25 free fermions in a floor plan of eleven rectangles

· A · B · ·
C D E F G H
· I J K · ·

The lettered columns are 1, 1, 2, 2, 3 and 2 wide, and the rows, from the top, 1, 2 and 1 high. Spinless fermions fill the lowest 25 levels λₙ of the continuum −∇² in their union, which has hard walls. Bound each level and the total energy. How sharp is Yang's inequality?

Bounds are rounded outwards (lower ones down, upper ones up). Gaps and percentages come from the printed bounds.

With area 30, the Li–Yau bound on the sum is 2π×25²/30 ≥ 130.8. Cutting the region into rectangles, and freeing each side that isn't entirely wall, lowers every level. A rectangle's levels are π² times the sum of (half-waves/length)² along x and y:

piece | size | hard on | levels/π²
A | 1×1 | left, right, top | 1 + (1/2)² = 5/4; too high: 1 + (3/2)² = 13/4
B | 2×1 | left, right, top | (1/2)² + (1/2)² = 1/2; 1 + (1/2)² = 5/4; too high: (1/2)² + (3/2)² = 5/2
C | 1×2 | left, bottom, top | (1/2)² + (1/2)² = 1/2; (1/2)² + 1 = 5/4; too high: (1/2)² + (3/2)² = 5/2
DEFIJK | 5×3 | bottom | 0 + (1/6)² = 1/36; (1/5)² + (1/6)² = 61/900; (2/5)² + (1/6)² = 169/900; 0 + (1/2)² = 1/4; (1/5)² + (1/2)² = 29/100; (3/5)² + (1/6)² = 349/900; (2/5)² + (1/2)² = 41/100; (3/5)² + (1/2)² = 61/100; (4/5)² + (1/6)² = 601/900; 0 + (5/6)² = 25/36; (1/5)² + (5/6)² = 661/900; (2/5)² + (5/6)² = 769/900; (4/5)² + (1/2)² = 89/100; 1 + (1/6)² = 37/36; (3/5)² + (5/6)² = 949/900; 1 + (1/2)² = 5/4; too high: (4/5)² + (5/6)² = 1201/900
GH | 5×2 | right, bottom, top | (1/10)² + (1/2)² = 13/50; (3/10)² + (1/2)² = 17/50; (1/2)² + (1/2)² = 1/2; (7/10)² + (1/2)² = 37/50; (1/10)² + 1 = 101/100; (9/10)² + (1/2)² = 53/50; (3/10)² + 1 = 109/100; (1/2)² + 1 = 5/4; too high: (11/10)² + (1/2)² = 73/50

Hard partitions raise every level:

piece | size | levels/π²
A | 1×1 | too high: 1 + 1 = 2
B | 2×1 | (1/2)² + 1 = 5/4; too high: 1 + 1 = 2
C | 1×2 | 1 + (1/2)² = 5/4; too high: 1 + 1 = 2
DEFIJK | 5×3 | (1/5)² + (1/3)² = 34/225; (2/5)² + (1/3)² = 61/225; (3/5)² + (1/3)² = 106/225; (1/5)² + (2/3)² = 109/225; (2/5)² + (2/3)² = 136/225; (4/5)² + (1/3)² = 169/225; (3/5)² + (2/3)² = 181/225; (1/5)² + 1 = 26/25; (4/5)² + (2/3)² = 244/225; 1 + (1/3)² = 10/9; (2/5)² + 1 = 29/25; (3/5)² + 1 = 34/25; 1 + (2/3)² = 13/9; (6/5)² + (1/3)² = 349/225; (4/5)² + 1 = 41/25; too high: (1/5)² + (4/3)² = 409/225
GH | 5×2 | (1/5)² + (1/2)² = 29/100; (2/5)² + (1/2)² = 41/100; (3/5)² + (1/2)² = 61/100; (4/5)² + (1/2)² = 89/100; (1/5)² + 1 = 26/25; (2/5)² + 1 = 29/25; 1 + (1/2)² = 5/4; (3/5)² + 1 = 34/25; (4/5)² + 1 = 41/25; too high: (6/5)² + (1/2)² = 169/100

Crouzeix–Raviart levels μₙ on triangles of diameter at most h give 1/λₙ ≤ 1/μₙ + (0.1893h)² (Liu). This proves λ₂₉ ≥ 15.7, which lets the Lehmann–Goerisch method turn 28 piecewise polynomial Ritz functions into lower bounds. Level by level, there are four lower bounds and two upper ones:

n | ≥ cut | ≥ enclosing 11×4 box | ≥ Liu | ≥ Lehmann | ≤ Ritz | ≤ partitioned
1 | 0.27 | 0.69 | 1.26 | 1.26919 | 1.26920 | 1.50
2 | 0.66 | 0.94 | 1.96 | 1.97655 | 1.97657 | 2.68
3 | 1.85 | 1.35 | 2.73 | 2.74673 | 2.74674 | 2.87
4 | 2.46 | 1.92 | 3.14 | 3.16297 | 3.16298 | 4.05
5 | 2.56 | 2.54 | 3.81 | 3.83323 | 3.83324 | 4.65
6 | 2.86 | 2.65 | 4.11 | 4.15147 | 4.15149 | 4.79
7 | 3.35 | 2.79 | 4.62 | 4.66011 | 4.66013 | 5.97
8 | 3.82 | 3.20 | 5.18 | 5.21925 | 5.21927 | 6.03
9 | 4.04 | 3.55 | 5.79 | 5.84177 | 5.84179 | 7.42
10 | 4.93 | 3.77 | 6.41 | 6.47946 | 6.47949 | 7.94
11 | 4.93 | 4.50 | 6.90 | 6.95726 | 6.95728 | 8.79
12 | 4.93 | 4.61 | 8.03 | 8.12941 | 8.12945 | 10.27
13 | 6.02 | 5.40 | 8.13 | 8.21659 | 8.21662 | 10.27
14 | 6.59 | 5.63 | 8.79 | 8.92381 | 8.92389 | 10.71
15 | 6.85 | 5.83 | 9.70 | 9.82877 | 9.82885 | 10.97
16 | 7.24 | 5.87 | 9.90 | 10.02480 | 10.02488 | 11.45
17 | 7.30 | 6.28 | 10.29 | 10.41401 | 10.41410 | 11.45
18 | 8.43 | 6.46 | 10.36 | 10.48771 | 10.48780 | 12.34
19 | 8.78 | 6.85 | 10.97 | 11.10619 | 11.10627 | 12.34
20 | 9.96 | 7.22 | 11.30 | 11.43488 | 11.43501 | 12.34
21 | 10.14 | 7.59 | 11.56 | 11.69680 | 11.69691 | 13.43
22 | 10.40 | 7.68 | 12.32 | 12.50010 | 12.50031 | 13.43
23 | 10.46 | 8.48 | 12.93 | 13.12302 | 13.12329 | 14.26
24 | 10.75 | 8.77 | 13.19 | 13.38502 | 13.38531 | 15.31
25 | 12.33 | 9.07 | 13.64 | 13.85734 | 13.85794 | 16.19

Below, bracketing sums the cut and partitioned columns, and the finer Liu row and the last row sum theirs. The other rows are separate runs. Rows with a polynomial degree use Lehmann–Goerisch and Ritz, on meshes that are plain or graded towards the re-entrant corners. Liu's totals are compared with the last upper bound.

method | size | total ≥ | total ≤ | gap/upper | time
bracketing | 5 and 5 pieces | 151 | 232 | 35% | –
Liu, h = 0.56 | 626 edges | 170.7 | – | 14% | 80 ms
Liu, h = 0.14 | 10424 edges | 197.0 | – | 1.2% | 2.2 s
degree 2 | 187 functions | no bound, as Ritz value 28 is 16.74 | 208.4 | – | 20 ms
degree 3 | 445 functions | 193.3 | 200.3 | 3.5% | 70 ms
degree 3, graded | 1075 functions | 197.3 | 199.8 | 1.3% | 0.2 s
degree 5, graded | 4871 functions | 199.4264 | 199.4289 | 0.0013% | 0.9 s

In the plane, Yang's second inequality limits each level to three times the mean of those before it. For n = 2 to 25, the Ritz values make that at most 3.81, 4.87, 6.00, 6.87, 7.80, 8.58, 9.35, 10.2, 11.0, 11.9, 12.7, 13.7, 14.5, 15.4, 16.3, 17.2, 18.0, 18.8, 19.5, 20.3, 21.0, 21.7, 22.5, 23.2. It comes closest at n = 12, where Lehmann's bound is 64% of the limit.